The best order of 7 unequal ions in a linear harmonic trap

7 classical particles move on the x axis: 2 of kind A (charge q = 1, trap energy 0.5x² − 0.2x), 3 of kind B (charge q = 2, trap energy x² − x), 1 of kind C (charge q = 2, trap energy x² − 0.2x) and 1 of kind D (charge q = 3, trap energy 1.5x² − 1.5x). A pair at distance r adds qq′/r. Find the order in the ground state, and enclose its energy E₀.

Bounds, including the cost of other orders, are rounded outwards (lower ones down, upper ones up), and the closest rival's energy down and its slack up. Percentages come from the printed bounds.

In a fixed order each pair energy is convex in x′ − x, so it lies above its tangent at trial positions, a constant force qq′/r². The particles then decouple. With G the net force on one from the others and the linear term, minimizing kx²/2 − Gx, where k = q, gives E ≥ E_trial − Σ (kx − G)²/(2k) for that whole order. Take AACBDBB at −2.83, −2.05, −1.2, −0.21, 0.87, 1.99, 3.1. For each later particle, a row gives the distance, the pair energy and the force on that particle.
A₁ | 0.78, 1.28205, 1.6437 | 1.63, 1.22699, 0.7528 | 2.62, 0.76336, 0.2914 | 3.7, 0.81081, 0.2191 | 4.82, 0.41494, 0.0861 | 5.93, 0.33727, 0.0569
A₂ | 0.85, 2.35294, 2.7682 | 1.84, 1.08696, 0.5907 | 2.92, 1.0274, 0.3518 | 4.04, 0.49505, 0.1225 | 5.15, 0.38835, 0.0754
C₃ | 0.99, 4.0404, 4.0812 | 2.07, 2.89855, 1.4003 | 3.19, 1.25392, 0.3931 | 4.3, 0.93023, 0.2163
B₄ | 1.08, 5.55556, 5.144 | 2.2, 1.81818, 0.8264 | 3.31, 1.20846, 0.3651
D₅ | 1.12, 5.35714, 4.7832 | 2.23, 2.69058, 1.2065
B₆ | 1.11, 3.6036, 3.2465
particle | G | kx | slack
A₁ | −2.85 | −2.83 | 0.00020
A₂ | −2.0649 | −2.05 | 0.00011
C₃ | −2.3699 | −2.4 | 0.00023
B₄ | −0.3722 | −0.42 | 0.00057
D₅ | 2.6255 | 2.61 | 4.0×10⁻⁵
B₆ | 3.9648 | 3.98 | 5.8×10⁻⁵
B₇ | 6.1667 | 6.2 | 0.00028
The rows' pair energies sum to 4.83542 + 5.3507 + 9.1231 + 8.5822 + 8.04772 + 3.6036, and the trap adds 17.32625. The minimum for AACBDBB is therefore in [56.8675, 56.8690].

trial for AACBDBB | lower | upper | gap/E₀
equal spacing 1 from −3, matched to the equilibrium | 54.7 | 57.5 | 4.9%
equilibrium rounded to 0.1 | 56.41 | 56.91 | 0.88%
equilibrium rounded to 0.01 | 56.8675 | 56.8690 | 0.0026%
equilibrium rounded to 0.001 | 56.868718 | 56.868736 | 3.2×10⁻⁵%

The closest rival, AACDBBB, taken at −2.817, −2.031, −1.171, −0.023, 1.052, 2.015, 3.112, has the unbalanced forces −0.0003, −0.007, 0.01, 0.003, −0.014, 0.006, 0.004, so it can't go below its energy less its slack, 56.8901 − 0.0002 = 56.8899. Certifying all 420 orders at their equilibria, in interval arithmetic, took 0.7 s. The table has the lowest 14 and the highest two.
rank | order | spacings | E, at least
1 | AACBDBB | 0.78, 0.85, 0.99, 1.08, 1.12, 1.11 | 56.868733
2 | AACDBBB | 0.79, 0.86, 1.15, 1.07, 0.96, 1.10 | 56.8901
3 | ACADBBB | 1.00, 0.83, 0.93, 1.07, 0.96, 1.10 | 56.8977
4 | ACABDBB | 0.99, 0.82, 0.79, 1.07, 1.11, 1.11 | 56.9030
5 | AACBBDB | 0.78, 0.85, 0.98, 0.93, 1.09, 1.28 | 57.029
6 | ACABBDB | 0.99, 0.82, 0.78, 0.92, 1.09, 1.27 | 57.069
7 | CAADBBB | 0.89, 0.63, 0.91, 1.07, 0.96, 1.10 | 57.101
8 | CAABDBB | 0.88, 0.62, 0.77, 1.06, 1.11, 1.10 | 57.117
9 | ACBADBB | 1.00, 1.03, 0.74, 0.88, 1.11, 1.10 | 57.262
10 | CAABBDB | 0.88, 0.62, 0.76, 0.91, 1.08, 1.27 | 57.287
11 | CABADBB | 0.90, 0.81, 0.74, 0.88, 1.11, 1.10 | 57.439
12 | AACBBBD | 0.78, 0.85, 0.98, 0.92, 0.93, 1.18 | 57.445
13 | ACBABDB | 1.00, 1.02, 0.73, 0.74, 1.08, 1.27 | 57.452
14 | ACDABBB | 1.02, 1.20, 0.86, 0.75, 0.95, 1.09 | 57.470
419 | DBBABAC | 1.15, 0.89, 0.69, 0.71, 0.74, 0.82 | 63.85
420 | DBBBAAC | 1.15, 0.90, 0.86, 0.69, 0.58, 0.81 | 64.10
The first equilibrium's energy is at most 56.868734. So 56.868733 ≤ E₀ ≤ 56.868734, and the ground state is AACBDBB. Any other order costs at least 0.021 more, about 0.037% of E₀.